An electron in an island with two mirror planes and 9 facets

In nm, the crystal is cut out by z ≥ 0, y ≤ 4, x + y + z ≤ 6 and y + 2z ≤ 7, with their images under sign changes of x and y. Bound the lowest eigenvalue λ of the continuum −∇² with hard walls, and the confinement energy 38.1λ/m meV for an effective mass of m = 0.13 electron masses.

Bounds are rounded outwards (lower ones down, upper ones up). Gaps, percentages and energies in meV come from the printed bounds.

facet | copies | corners | area | distance from (0, 0, 2) | copies×area/distance
z = 0 | 1 | (−2, −4, 0), (2, −4, 0), (6, 0, 0), (2, 4, 0), (−2, 4, 0), (−6, 0, 0) | 64 | 2 | 32
y = 4 | 2 | (−2, 4, 0), (−1/2, 4, 3/2), (1/2, 4, 3/2), (2, 4, 0) | 15/4 | 4 | 15/8
x + y + z = 6 | 4 | (6, 0, 0), (2, 4, 0), (1/2, 4, 3/2), (5/2, 0, 7/2) | 10√3 | 4√3/3 | 30
y + 2z = 7 | 2 | (−5/2, 0, 7/2), (5/2, 0, 7/2), (1/2, 4, 3/2), (−1/2, 4, 3/2) | 6√5 | 3√5/5 | 20

The volume is 128/3 + 10 + 160/3 + 12 = 118, and a ball of that volume has a lower level (Faber–Krahn), so λ ≥ 1.066. A trial state that is constant on scaled copies of the surface gives λ ≤ π²Σ(area/distance)/(3×volume) ≈ π²×83.875/(3×118.00), at most 2.339.

The section at height z has the area S = 64 − 16z for 0 ≤ z ≤ 3/2 and 70 − 20z for 3/2 ≤ z ≤ 7/2. By Faber–Krahn in the plane it costs at least V = (2.4048255…)²π/S, so the lowest level of −f″ + Vf is a lower bound. With each slab's least V, integrate −f″ + Vf = 1.36f downwards from f(7/2) = 0:

down to z | largest S | V ≥ | −f′/f
3.4 | 2.000 | 9.08 | 10.3
3.2 | 6.000 | 3.02 | 3.52
3 | 10.00 | 1.81 | 2.12
2.8 | 14.00 | 1.29 | 1.48
2.6 | 18.00 | 1.00 | 1.08
2.4 | 22.00 | 0.825 | 0.802
2.2 | 26.00 | 0.698 | 0.575
2 | 30.00 | 0.605 | 0.379
1.8 | 34.00 | 0.534 | 0.197
1.6 | 38.00 | 0.478 | 0.017
1.4 | 41.60 | 0.436 | −0.169
1.2 | 44.80 | 0.405 | −0.375
1 | 48.00 | 0.378 | −0.622
0.8 | 51.20 | 0.354 | −0.945
0.6 | 54.40 | 0.333 | −1.43
0.4 | 57.60 | 0.315 | −2.31
0.2 | 60.80 | 0.298 | −4.74
0 | 64.00 | 0.283 | −127

With no node, λ ≥ 1.36. Among states even under x → −x and y → −y, Liu's Crouzeix–Raviart bound (11402 faces) puts the first two levels above 1.49 and 2.75. Given the second, Lehmann–Goerisch turns each Ritz upper bound into a lower one, here with polynomials on 69 tetrahedra:

degree | functions | lower | upper | gap/upper | time
2 | 84 | 1.58 | 1.73 | 8.7% | 20 ms
3 | 291 | 1.6657 | 1.6709 | 0.31% | 60 ms
4 | 700 | 1.66845 | 1.66912 | 0.040% | 0.1 s
6 | 2400 | 1.668841 | 1.668923 | 0.0049% | 1.0 s

With 1.668841 ≤ λ ≤ 1.668923, the energy is 489.098 to 489.123 meV, of which Faber–Krahn proves 64% and the slices 81%. The lowest level that is odd under x → −x lies in [2.4359, 2.4385], by the same method, so it is 224.78 to 225.57 meV higher. The lowest level that is odd under y → −y lies in [2.7282, 2.7311], by the same method, so it is 310.44 to 311.33 meV higher.